Free energy of the spin-½ Heisenberg model in a field on the square lattice with third neighbours at T = 4

The infinite square lattice with third neighbours has a site at each integer (x,y). Sites that differ by (1,0) or (0,1) share a bond of type 1, and those that differ by (2,0) or (0,2) share a bond of type 2. Each site has Pauli matrices σ = (X, Y, Z), and H is the sum of σᵢ·σⱼ over bonds of type 1, −(1/2) σᵢ·σⱼ over bonds of type 2 and −2 Zᵢ over sites. Bound f = −T ln tr e^(−H/T) per site.

Bounds are rounded outwards (lower ones down, upper ones up). Gaps and their scale Δ come from the printed numbers, and Δ is rounded up.

Cover the lattice with copies of a tile of N sites. The product of their Gibbs states gives Nf ≤ −T ln tr e^(−H_tile/T) + ⟨cut bonds⟩ (Gibbs–Bogoliubov). For a lower bound, put bonds related by H's symmetries in one class, and divide each coupling in the tile by the share of its class that the tiles keep. H is then the mean of that tiling's symmetric images, and as f is concave in H, Nf is at least the scaled tile's free energy.

The tile 1 = (0,0), 2 = (0,1), repeated by (1,0) and (0,2), has these levels, with Sᶻ = ΣZᵢ/2.
total spin 0: −3
total spin 1: 1
These are without the field, which adds −4 Sᶻ.
The trace is 2e^(3/4) + e^(−1/4) + e^(−5/4) ≈ 5.2993, and the cut bonds add 0.1193, so f ≤ −3.2754. It lacks a class of bond, and so gives no lower bound.

The tile 1 = (0,−1), 2 = (0,0), 3 = (0,1), repeated by (1,0) and (0,3), has these levels.
total spin 1/2: −9/2, 3/2
total spin 3/2: 3/2
These are without the field, which adds −4 Sᶻ.
The trace is e^(13/8) + e^(9/8) + e^(5/8) + 2e^(1/8) + 2e^(−7/8) + e^(−15/8) ≈ 13.28, and the cut bonds add 0.257, so f ≤ −3.3626. Scaling 1–2, 2–3 by 3 and 1–3 by 6 makes the trace e^(17/4) + e^(13/4) + e^(3/4) + e^(−1/4) + e^(−5/4) + … ≈ 99.42, so f ≥ −6.1325.

The tile 1 = (−1,0), 2 = (0,0), 3 = (−1,1), 4 = (0,1), repeated by (2,0) and (0,2), has these levels.
total spin 0: −8, 0
total spin 1: −4, 0 (×2)
total spin 2: 4
These are without the field, which adds −4 Sᶻ.
The trace is 2e^(2) + 4e^(1) + 5 + 3e^(−1) + e^(−2) + e^(−3) ≈ 31.94, and the cut bonds average zero, so f ≤ −3.4638.

The tile 1 = (0,−1), 2 = (1,−1), 3 = (−1,0), 4 = (0,0), 5 = (1,0), repeated by (5,0) and (2,1), has these levels.
total spin 1/2: −9.230, −4.107, −2.669, 0.579, 1.928
total spin 3/2: the characteristic polynomial has the factor 16E⁴ − 312E² + 48E + 181, and the levels are −4.427, −0.696, 0.861, 4.263
total spin 5/2: 9/2
These are without the field, which adds −4 Sᶻ.
With them unrounded, the trace is e^(2.81) + e^(2.61) + e^(1.81) + e^(1.67) + e^(1.61) + … ≈ 80.29, and the cut bonds add 0.162, so f ≤ −3.4761. Scaling 1–2, 1–4, 3–4, 2–5, 4–5 by 2 and 3–5 by 10 makes the trace e^(6.05) + e^(5.05) + e^(4.69) + e^(3.69) + e^(3.32) + … ≈ 838.1, so f ≥ −5.3850.

These are the bounds from the tiles found to keep the most squared coupling, with times that leave out that search.
N | bonds kept | f ≥ | f ≤ | time
2 | 1 of 8 | – | −3.2754 | 0.01 s
3 | 3 of 12 | −6.1325 | −3.3626 | 0.02 s
4 | 4 of 16 | – | −3.4638 | 0.02 s
5 | 6 of 20 | −5.3850 | −3.4761 | 0.03 s
6 | 9 of 24 | −5.1062 | −3.5643 | 0.03 s
8 | 14 of 32 | −4.9074 | −3.6195 | 0.07 s
9 | 18 of 36 | −4.8080 | −3.6630 | 0.1 s
11 | 23 of 44 | −4.7373 | −3.6860 | 0.9 s
12 | 27 of 48 | −4.6696 | −3.7232 | 4 s

Now order the sites by y, then x. Give each a shield, a few earlier sites, and let h be its bonds to earlier sites plus its field. By strong subadditivity, f is at least the mean over sites of ⟨h⟩ − T[S(site and shield) − S(shield)]. Each term alone is at least −T ln λmax(R), where R is e^(−h/T) traced over the site.
(0,0) has the earlier neighbours (−1,0), (−2,0), (0,−1), (0,−2), and R spans 2.127 to 4.420. Its shield then grows by (1,−1).
So −4 ln(4.420) gives f ≥ −5.95. The Markov entropy decomposition instead minimizes that mean over density matrices that agree wherever their images under H's symmetries overlap, with shields grown to k sites. Its gap to the best tiling's f ≤ −3.7232 is given relative to Δ = 1.59, the most that the best lower bound lets f lie below −T ln 2.
k | unknown averages | f ≥ | gap/Δ | time
4 | 82 | −4.5283 | 51% | 0.2 s
5 | 449 | −4.3606 | 40% | 2 s

These are some uncertified averages in the density matrices that attain those bounds, with a dash where none of them holds the sites.
average | k = 4 | k = 5
⟨XX⟩ on (0,0), (1,0) | −0.375 | −0.348
⟨ZZ⟩ on (0,0), (1,0) | −0.292 | −0.261
⟨XX⟩ on (0,0), (2,0) | 0.243 | 0.249
⟨ZZ⟩ on (0,0), (2,0) | 0.227 | 0.225
⟨Z⟩ on (0,0) | 0.172 | 0.181
⟨ZZ⟩ on (0,0), (1,−1) | 0.292 | 0.210
⟨ZZ⟩ on (−1,0), (0,−2) | −0.321 | −0.265
⟨ZZ⟩ on (−2,0), (0,−2) | 0.327 | 0.286
⟨ZZ⟩ on (−2,0), (1,−1) | – | 0.271

For comparison, the high-temperature series −T ln 2 − (23/4)T⁻¹ − (3/4)T⁻² + (1589/96)T⁻³ is no bound. It is set beside the bounds on f here.
T | k = 4 ≥ | tiles ≤ | series
16 | −11.558 | −11.360 | −11.449
8 | −6.487 | −6.064 | −6.243
4 | −4.529 | −3.723 | −3.998
2 | −4.136 | −2.933 | −2.380
1 | −4.259 | −2.755 | 9.359